Sums of squares for a spin-½ chain of period two with YIY, YXY, XXZ and XZX terms

Each cell n ∈ ℤ has two spins ½, with Pauli matrices (Xₙ, Yₙ, Zₙ) and (X′ₙ, Y′ₙ, Z′ₙ), and

H = Σₙ [−Y′ₙY′ₙ₊₁ + 1.5 Y′ₙXₙ₊₁Y′ₙ₊₁ + XₙX′ₙZₙ₊₁ − XₙZ′ₙXₙ₊₁].

Bound the ground-state energy per cell, e, by writing H as a constant plus squares.

Bounds are rounded outwards (lower ones down, upper ones up), but values after ≈ are rounded to the nearest. Gaps come from the printed numbers.

Term by term, e ≥ −4.5. Anticommuting terms do better, with a term shared among its translates where that helps: (−Y′₁Y′₂ + 0.5X₁X′₁Z₂ + 0.5X₂X′₂Z₃)² = 1.5 and (1.5Y′₁X₂Y′₂ − X₁Z′₁X₂)² = 3.25, so e ≥ −√1.5 − √3.25 ≥ −3.028.

A square A†A has a nonnegative mean, and a Pauli string's lies in [−1, 1]. Write ≃ for equality once summed over translates.
A = 8 + Y′₁Y₂ + 7Y′₁X₂Y′₂ + 2X₂X′₂Z₃ − 3X₂Z′₂X₃ has A†A = 127 + 16Y′₁Y₂ − 12Y′₂Y₃ + 112Y′₁X₂Y′₂ + 32X₂X′₂Z₃ − 48X₂Z′₂X₃ ≃ 127 + 4Y′₁Y₂ + 32X₁X′₁Z₂ − 48X₁Z′₁X₂ + 112Y′₁X₂Y′₂.
B = 6 − 5Y′₁Y′₂ + 2X₁X′₁Z₂ + X₂X′₂Z₃ − 2X₂Z′₂X₃ has B†B = 70 − 4Y′₂Y₃ − 60Y′₁Y′₂ + 24X₁X′₁Z₂ + 12X₂X′₂Z₃ − 24X₂Z′₂X₃ ≃ 70 − 4Y′₁Y₂ − 60Y′₁Y′₂ + 36X₁X′₁Z₂ − 24X₁Z′₁X₂.
The summand of H is then ≃ (1/80) A†A + (1/60) B†B − 661/240 + (1/60) Y′₁Y₂ + (1/10) Y′₁X₂Y′₂, so e ≥ −661/240 − 1/60 − 1/10 = −689/240 ≈ −2.8708.

Matrix-product states of bond dimension χ give e ≤ −2.59999 (χ = 2) and −2.750 (χ = 4 to 32). From its unrounded means, the best has ⟨A†A⟩ = 4.66 and ⟨B†B⟩ = 2.33. With their weights these contribute 0.058 + 0.039 = 0.097 to its excess of about 0.121 over −689/240, and the leftover strings the rest. The best product state found has −2.600, which puts the correlation energy at about 0.150. Gaps to −2.750 below are fractions of that.

A semidefinite program finds the best squares built from all strings, of limited length, in a window of sites (ordered 1, 1′, 2, …), with leftover terms of H bounded by their size:

most factors | most sites spanned | window | strings | e ≥ | gap | time
1 | 1 | 4 | 13 | −4.5 | 12× | 0.01 s
1 | 1 | 12 | 37 | −4.5 | 12× | 0.02 s
2 | 2 | 4 | 40 | −3.143 | 262% | 0.02 s
2 | 2 | 10 | 112 | −2.811 | 41% | 0.2 s
2 | 3 | 6 | 100 | −2.778 | 19% | 0.1 s
3 | 3 | 4 | 112 | −3.132 | 255% | 0.07 s
3 | 3 | 6 | 208 | −2.766 | 11% | 0.7 s
2 | 3 | 10 | 184 | −2.767 | 11% | 0.8 s
3 | 4 | 6 | 397 | −2.765 | 10% | 4 s

So −2.765 ≤ e ≤ −2.750. The lower bound comes from the row (3, 4, 6), by a separate certificate that is not printed. The row (2, 3, 6) falls from −2.778 to −2.814 when the squares may not use XₙY′ₙ anywhere, −2.812 without Y′ₙXₙ₊₁, −2.807 without Y′ₙ, −2.789 without Z′ₙZₙ₊₁, −2.788 without XₙX′ₙ, −2.787 without Z′ₙYₙ₊₁, −2.780 without Xₙ and −2.779 without XₙZ′ₙ. Other strings, which it uses no more than these, were not tested.

uncertified mean | best row's optimum | trial state
Y′ₙY′ₙ₊₁ | 0.871 | 0.878
Y′ₙXₙ₊₁Y′ₙ₊₁ | −0.900 | −0.907
XₙX′ₙZₙ₊₁ | −0.274 | −0.279
XₙZ′ₙXₙ₊₁ | 0.270 | 0.232
Y′ₙYₙ₊₁ | −0.161 | −0.167